Random isotopes in a harmonic three-dimensional Lieb lattice: the zero-point energy

Atoms of mass 1 on the infinite three-dimensional Lieb lattice (A sites at the corners of cubes and B sites on their edges) have one displacement x each. An A site (1/4 of all) has 6 neighbours, and a B site has 2 neighbours. A bond costs ½K(x_i − x_j)², with K = 1, and each site has a tether x². Independently, with probability 1/2, each B atom has its mass multiplied by 9.
Bound the quantum ground-state energy per atom, e, with ħ = 1.

Bounds and ranges, including those in percent, are rounded outwards (lower ends down, upper ends up). Gaps and other percentages come from the printed bounds.

Let ξ = 1 or 1/9 be the factor on a B atom's inverse mass, so that ξ_k = ⟨ξᵏ⟩ = 5/9, 41/81, 365/729, 3281/6561. With D the force-constant matrix in mass-weighted coordinates, e = ½ tr √D per atom. This is 1.088748 to 1.088749 if every ξ = 1, and 0.596772 to 0.596773 if every ξ = 1/9. It is jointly concave in the ξ's and, as a trace norm, jointly convex in their square roots. By Jensen's inequality, the uniform crystal with ξ = 5/9 gives e ≤ 0.9003, and that with ξ = 4/9 = ⟨√ξ⟩² gives e ≥ 0.8421. With Φ the force constants, D has the spectrum of D′ = √Φ M⁻¹ √Φ, which is linear in the ξ's. Raising one ξ lowers D′^(−1/2), and with it the slope of e in any other, so e is also concave in the probability. Two pure domains thus give e ≥ 1/2 × 1.088748 + 1/2 × 0.596772 ≥ 0.8427.

At most μ₀ = 1 mode per atom can have ω > 0. The moments μ_k = tr Dᵏ per atom are sums over closed walks on the atoms. Staying has the weight 8/m on A and 4/m on B, and stepping along a bond −K/m. Using one B atom j times brings a factor ξ_j:
μ₁ = 2 + 3ξ₁ = 11/3
μ₂ = 16 + 3ξ₁ + 12ξ₂ = 641/27
μ₃ = 128 + 36ξ₁ + 18ξ₂ + 48ξ₃ = 44018/243
μ₄ = 1024 + 384ξ₁ + 198ξ₂ + 15ξ₁² + 96ξ₃ + 192ξ₄ = 3250463/2187

Now 2e sums ω over the modes, and μ_k sums ω²ᵏ. By Hölder's inequality, e ≤ ½√(μ₀μ₁) ≤ 0.9575 and e ≥ ½√(μ₁³/μ₂) ≥ 0.7204. Polynomials that are nonnegative for ω ≥ 0 and have no odd power beyond ω, summed over the modes, do better:
(ω − 1)²(ω − 3)²(ω² + 8ω + 19) = ω⁶ − 23ω⁴ + 235ω² − 384ω + 171 ≥ 0, so 768e ≤ 171μ₀ + 235μ₁ − 23μ₂ + μ₃, or e ≤ 0.8695.
ω(ω − 2)²(ω − 3)²(31ω³ + 310ω² + 1111ω + 1500) = 31ω⁸ − 842ω⁶ + 8623ω⁴ − 50004ω² + 54000ω ≥ 0, so 108000e ≥ 50004μ₁ − 8623μ₂ + 842μ₃ − 31μ₄, or e ≥ 0.7877.

Such polynomials with n double roots need the moments up to μ_2n, and the best roots are Gauss nodes. The moments are exact, from an expansion in the fluctuations of ξ with the listed number of terms.
n | μ_2n/μ_(2n−1) | terms | e ≥ | e ≤ | gap/upper bound | seconds from n − 1 to n
2 | 8.20 | 122 | 0.793 | 0.866 | 8.4% | 0.003
3 | 8.64 | 495 | 0.8197 | 0.8443 | 2.9% | 0.005
4 | 8.76 | 1941 | 0.8386 | 0.8431 | 0.53% | 0.008
5 | 8.81 | 6960 | 0.84239 | 0.84285 | 0.055% | 0.02
6 | 8.84 | 24898 | 0.842659 | 0.842836 | 0.021% | 0.08
8 | 8.91 | 307232 | 0.842750 | 0.842813 | 0.0075% | 1
9 | 8.94 | 1063206 | 0.842805 | 0.842811 | 0.00071% | 4
In all, 0.842805 ≤ e ≤ 0.842811.

The random mixture lies 0.005% to 0.007% above two pure domains, so zero-point motion strictly favours demixing. At other probabilities, with n = 9:
probability | μ₁ | μ₂ | e ≥ | e ≤ | excess over domains
0.1 | 71/15 | 3989/135 | 1.039567 | 1.039570 | 0.001% to 0.002%
0.25 | 13/3 | 739/27 | 0.965784 | 0.965793 | 0.003% to 0.005%
0.75 | 3 | 181/9 | 0.719801 | 0.719805 | 0.004% to 0.006%
0.9 | 2.6 | 269/15 | 0.645986 | 0.645989 | 0.002% to 0.004%